Bounds on ground-state correlations in the t–J model on a chain with four-rings and five sites per cell at n = 2/5

Spin-½ electrons move on an infinite one-dimensional lattice with sites A, B, C, D and E in each cell, and the operators c are projected so that no site is doubly occupied. Each cell's bonds, with the far end's cell offset in brackets, are of two types:
  α: A–B, A–E, B–D, D–E
  β: B–C, C–E, B–C(1), E–C(1)
Coordination numbers are 2 for A and D, and 4 for B, C and E.

  H = Σ_bonds [−t T_ij + J(S_i·S_j − (1/4) n_i n_j)],

with T_ij = Σ_σ (c†_iσ c_jσ + h.c.), n_i = n_i↑ + n_i↓ and S_i the spin at i. Here t = 1 and J = 1. There are n = 2/5 electrons per site, or 2 per cell, and e is the ground-state energy per site. What can be proved about ⟨S(B0)·S(C0)⟩ and ⟨T(B0,C0)⟩ and about other local means, in any ground state averaged over the translations and point symmetries of H? Sites are named by position, so B1 is site B of cell 1.

Bounds and proved ranges are rounded outwards (lower ends down, upper ends up), and a tiny safety margin can shift even round values. Percentages and ratios come from the printed numbers.

Averaging also over spin rotations changes none of the means bounded here. The state's expectation values (moments) have the given density, and obey four more kinds of constraint. Minimizing and maximizing a mean over all symmetric moments that do so is a semidefinite program, whose dual certifies the range.

Positivity: ⟨O†O⟩ ≥ 0 for every O on one bond, and for all linear combinations of the following. Operators are taken from windows: those of radius 0 to 6, counted in bonds, around the site B0 hold 1, 5, 10, 16, 20, 26 and 30 sites. The largest supplies c_i. That of radius 2 supplies S_i; n_i; c†_i c_j; c_i c_j; ñ_i c_j; S_i c_j; S_i S_j. Here a pair i, j is a bond; ñ_i = n_i − 2/3. Adjoints and all spin components are included. Positivity is also imposed for all O on the sites A0 B0 C0 D0 E0. These involve 635 moments and give e ≥ −0.98157.

Energy: a ground state lies below every trial state. Uncorrelated sites, filled at random, have energy −0.064. A Fermi sea with one fixed spin direction on each site (hardly any net spin, densities that differ by up to 0.18 on equivalent sites) gives e ≤ −0.61752. Matrix-product states of bond dimension 16 and 40 give e ≤ −0.97107 and −0.97175. So the moments' energy is held below −0.97175.

Stationarity: ⟨[H, O]⟩ = 0 for every number-conserving O. A search among O of low degree gave 13 independent equations with no new moments, raising the bound to −0.98134. Examples follow. We write S_ij = ½ c†_i σ c_j + h.c. (σ being the Pauli matrices).
O = Σ_σ c†_iσ c_jσ − h.c., with i = C1, j = B1, gives after merging equivalent terms
  −2⟨n(B1)⟩ + 2⟨n(C1)⟩ + 2⟨T(A1,C1)⟩ − ⟨T(B1,E1)⟩ + ⟨T(C1,C2)⟩ − ⟨T(B0,B1)⟩ − ⟨T(E0,B1)⟩ + 0.5⟨n(A1) T(B1,C1)⟩ − ⟨n(B1) T(A1,C1)⟩ − 2⟨S(A1)·S(B1,C1)⟩ + 4⟨S(B1)·S(A1,C1)⟩ − 0.25⟨n(B1) T(C1,E1)⟩ + 0.5⟨n(C1) T(B1,E1)⟩ + ⟨S(B1)·S(C1,E1)⟩ − 2⟨S(C1)·S(B1,E1)⟩ − 0.5⟨n(B1) T(C1,C2)⟩ + 0.25⟨n(C1) T(B1,C2)⟩ + 2⟨S(B1)·S(C1,C2)⟩ − ⟨S(C1)·S(B1,C2)⟩ − 0.25⟨n(B0) T(B1,C1)⟩ + 0.5⟨n(C1) T(B0,B1)⟩ + ⟨S(B0)·S(B1,C1)⟩ − 2⟨S(C1)·S(B0,B1)⟩ − 0.25⟨n(E0) T(B1,C1)⟩ + 0.5⟨n(C1) T(E0,B1)⟩ + ⟨S(E0)·S(B1,C1)⟩ − 2⟨S(C1)·S(E0,B1)⟩ = 0.
Without stationarity, the moments found at the lowest and highest ⟨S(B0)·S(C0)⟩ make it 0.18 and −0.13.
O = Σ_σ c†_iσ c_jσ − h.c., with i = B0, j = A0, gives after merging equivalent terms
  −2⟨n(A0)⟩ + 2⟨n(B0)⟩ − 2⟨T(A0,C0)⟩ − ⟨T(A0,D0)⟩ + ⟨T(B0,E0)⟩ + ⟨n(B0) T(A0,C0)⟩ − 0.5⟨n(C0) T(A0,B0)⟩ − 4⟨S(B0)·S(A0,C0)⟩ + 2⟨S(C0)·S(A0,B0)⟩ − 0.25⟨n(A0) T(B0,D0)⟩ + 0.5⟨n(B0) T(A0,D0)⟩ + ⟨S(A0)·S(B0,D0)⟩ − 2⟨S(B0)·S(A0,D0)⟩ − 0.5⟨n(A0) T(B0,E0)⟩ + 0.25⟨n(B0) T(A0,E0)⟩ + 2⟨S(A0)·S(B0,E0)⟩ − ⟨S(B0)·S(A0,E0)⟩ = 0.
Without stationarity, the moments found at the lowest and highest ⟨S(B0)·S(C0)⟩ make it 0.09 and −0.15.

Stability: the state is a ground state of H − μN for some chemical potential μ, so ⟨O†[H − μN, O]⟩ ≥ 0. This is imposed for linear combinations of one-site operators from the window of radius 2. Since μ is unknown, they have to conserve N. For Hermitian O it is the sum rule ⟨[O, [H, O]]⟩ ≥ 0:
  O = n(B0) gives 2⟨T(A0,B0)⟩ + 2⟨T(B0,C0)⟩ ≥ 0;
  O = Sᶻ(B0) gives 0.5⟨T(A0,B0)⟩ − (4/3)⟨S(A0)·S(B0)⟩ + 0.5⟨T(B0,C0)⟩ − (4/3)⟨S(B0)·S(C0)⟩ ≥ 0.

The table has the proved ranges as constraints are added, and then as some are weakened again.
constraints | ⟨S(B0)·S(C0)⟩ | ⟨T(B0,C0)⟩ | seconds
single bonds and energy | −0.3802 to 0.0641 | −0.001 to 1.000 | <0.1
positivity and energy | −0.0836 to −0.0294 | 0.424 to 0.505 | 5
+ stationarity | −0.0761 to −0.0336 | 0.435 to 0.489 | 5
+ stability | −0.0761 to −0.0336 | 0.435 to 0.489 | 5
all four, with the mean-field ceiling −0.61752 | −0.2232 to 0.0776 | −0.001 to 0.544 | 4
no energy ceiling | −0.2417 to 0.1037 | −0.001 to 0.544 | 4
no energy ceiling and no stability | −0.2417 to 0.1253 | −0.554 to 0.544 | 4
For ⟨S(B0)·S(C0)⟩, stationarity narrows the range by 22%. With no ceiling it is 8.1 times as wide, and there stability cuts 5.9% of the range. For ⟨T(B0,C0)⟩, stationarity narrows the range by 33%. With no ceiling it is 10 times as wide, and there stability cuts 50% of the range.

With all constraints, the proved ranges are these, beside uncertified values.
mean | bonds apart | proved range | best trial state | mean field
⟨n(B0)⟩ | 0 | 0.455 to 0.491 | 0.475 | 0.482
⟨n(A0)⟩ | 0 | 0.286 to 0.344 | 0.325 | 0.214
⟨n(C0)⟩ | 0 | 0.367 to 0.491 | 0.400 | 0.608
⟨T(B0,C0)⟩ | 1 | 0.435 to 0.489 | 0.458 | 0.314
⟨T(A0,B0)⟩ | 1 | 0.550 to 0.604 | 0.589 | 0.350
⟨T(A0,D0)⟩ | 2 | 0.434 to 0.564 | 0.507 | 0.428
⟨T(C0,C1)⟩ | 2 | −0.047 to 0.346 | 0.224 | −0.104
⟨T(A0,C0)⟩ | 2 | 0.288 to 0.372 | 0.339 | 0.000
⟨S(B0)·S(C0)⟩ | 1 | −0.0761 to −0.0336 | −0.0432 | −0.0260
⟨S(A0)·S(B0)⟩ | 1 | −0.070 to −0.048 | −0.064 | −0.010
⟨S(C0)·S(C1)⟩ | 2 | −0.133 to 0.138 | −0.011 | 0.092
⟨S(A0)·S(C0)⟩ | 2 | −0.056 to −0.009 | −0.025 | −0.033
⟨S(A0)·S(D0)⟩ | 2 | −0.071 to −0.023 | −0.053 | 0.000
⟨n(B0) n(C0)⟩ | 1 | 0.130 to 0.202 | 0.153 | 0.244
⟨n(A0) n(B0)⟩ | 1 | 0.072 to 0.104 | 0.091 | 0.042
⟨n(A0) n(D0)⟩ | 2 | 0.039 to 0.096 | 0.071 | 0.000

The sign of the spin correlation is antiferromagnetic for ⟨S(B0)·S(C0)⟩, ⟨S(A0)·S(B0)⟩, ⟨S(A0)·S(C0)⟩ and ⟨S(A0)·S(D0)⟩, and left open for ⟨S(C0)·S(C1)⟩. The ranges prove, for instance, ⟨n(B0)⟩ > ⟨n(A0)⟩, ⟨n(C0)⟩ > ⟨n(A0)⟩, ⟨T(A0,B0)⟩ > ⟨T(B0,C0)⟩ and ⟨T(A0,D0)⟩ > ⟨T(A0,C0)⟩. They exclude the mean-field value of 13 of these means. The energy itself is known to 1.1% of the 0.90775 gained over the uncorrelated sites: −0.98134 ≤ e ≤ −0.97175.